Is the ground state in a magnetic field rotationally symmetric?

(a) A particle in the plane has H = −∇² − BL + B²r²/4 + v, with L its angular momentum, B = 1 and v = r⁴ + 1/r². Let E(m) be its lowest energy with L = m. Without a field the ground state has m = 0. Prove or refute that it still has.
(b) As in (a), with B = 4.

Bounds are rounded outwards (lower ones down, upper ones up). Differences and percentages come from the rounded numbers as printed.

(a) For ψ = rᵐe^(imθ)f(r) with m ≥ 0, f is a radial function in 2m + 2 dimensions with V = v + B²r²/4 − mB, and E(−m) = E(m) + 2mB.

For m = 0, V = r⁴ + r²/4 + 1/r². The state ψ = r e^(−ar²/2) has ⟨rⁿ⁺²⟩/⟨rⁿ⟩ = (n + 4)/(2a), and kinetic energy a. So ⟨H⟩ = a + 6/a² + 1/(2a) + a, which has a minimum near a = 1.86, and a = 2 gives E(0) ≤ 2 + 3/2 + 1/4 + 2 = 23/4 = 5.75.

For m = 1, V = r⁴ + r²/4 − 1 + 1/r². For real W(r), integrating ‖f′ + Wf‖² by parts gives H = A†A + U, with A = d/dr + W and U = V + div W − W², where div W = W′ + 3W/r (it is enough to treat f that vanish near r = 0). As A†A ≥ 0, E(1) ≥ inf U, and a number lies under U if the difference can be written with no negative term. With W = br + a, U = r⁴ + (1/4 − b²)r² − 2abr − a² + 4b − 1 + 3a/r + 1/r², and inf U is largest near a = −1.24 and b = 2.55. For W = 5r/2 − 7/6,
  div W = 10 − 7/(2r) and W² = 25r²/4 − 35r/6 + 49/36
  U = r⁴ − 6r² + 35r/6 + 275/36 − 7/(2r) + 1/r²
  r²(U − 93/16) = r⁶ − 6r⁴ + 35r³/6 + 263r²/144 − 7r/2 + 1 = (r − 1/2)²[(r − 5/4)²(r² + 7r/2 + 15/16) + (r − 67/48)² + 59/3168] + (4/99)(r − 15/8)² ≥ 0
so E(1) ≥ 93/16 > 5.812.

For m = 2 take W = 3r/2:
  div W = 9 and W² = 9r²/4
  U = r⁴ − 2r² + 7 + 1/r²
  r²(U − 41/6) = r⁶ − 2r⁴ + r²/6 + 1 = (r² − 4/3)²(r² + 23/48) + (3/16)(r² − 8/9)² ≥ 0
Each further unit of m adds 2W/r − B = 2 to U, so E(m) ≥ 41/6 > 6.833 for all m ≥ 2. The claim is true here.

Uncertified, the levels for m = 0 to 2 are 5.6720, 6.1272 and 8.2200. The proved E(1) − E(0) ≥ 5.812 − 5.75 = 0.062 is 14% of the numerical difference.

(b) For m = 1, V = r⁴ + 4r² − 4 + 1/r². Take f = φ = √r·e^(−5r²/4), so that f′/φ = 1/(2r) − 5r/2. Averaging over the normalized φ², ⟨rⁿ⁺²⟩/⟨rⁿ⟩ = (n + 5)/5, so ⟨1/r²⟩ = 5/3, ⟨r²⟩ = 1 and ⟨r⁴⟩ = 7/5. Then
  kinetic = ⟨25r²/4 − 5/2 + 1/(4r²)⟩ = 25/4 − 5/2 + 5/12 = 25/6
  potential = ⟨r⁴ + 4r² − 4 + 1/r²⟩ = 7/5 + 4 − 4 + 5/3 = 46/15
and E(1) ≤ 25/6 + 46/15 = 217/30 < 7.24.

For m = 0, V = r⁴ + 4r² + 1/r². For real W(r), integrating ‖ψ′ + Wψ‖² by parts gives H = A†A + U, with A = d/dr + W and U = V + div W − W², where div W = W′ + W/r (it is enough to treat ψ that vanish near r = 0). As A†A ≥ 0, E(0) ≥ inf U, and a number lies under U if the difference can be written with no negative term. With W = br + a/r, U = r⁴ + (4 − b²)r² + 2b − 2ab + (1 − a²)/r², and inf U is largest near a = −1.00 and b = 2.38. For W = 5r/2 − 1/r,
  div W = 5 and W² = 25r²/4 − 5 + 1/r²
  U = r⁴ − 9r²/4 + 10
  U − 559/64 = r⁴ − 9r²/4 + 81/64 = (r² − 9/8)² ≥ 0
so E(0) ≥ 559/64 > 8.73.

So the claim is false. Uncertified, the levels for m = 0 to 3 are 9.147, 7.194, 7.390 and 8.312. The proved E(0) − E(1) ≥ 8.73 − 7.24 = 1.49 is 76% of the numerical difference.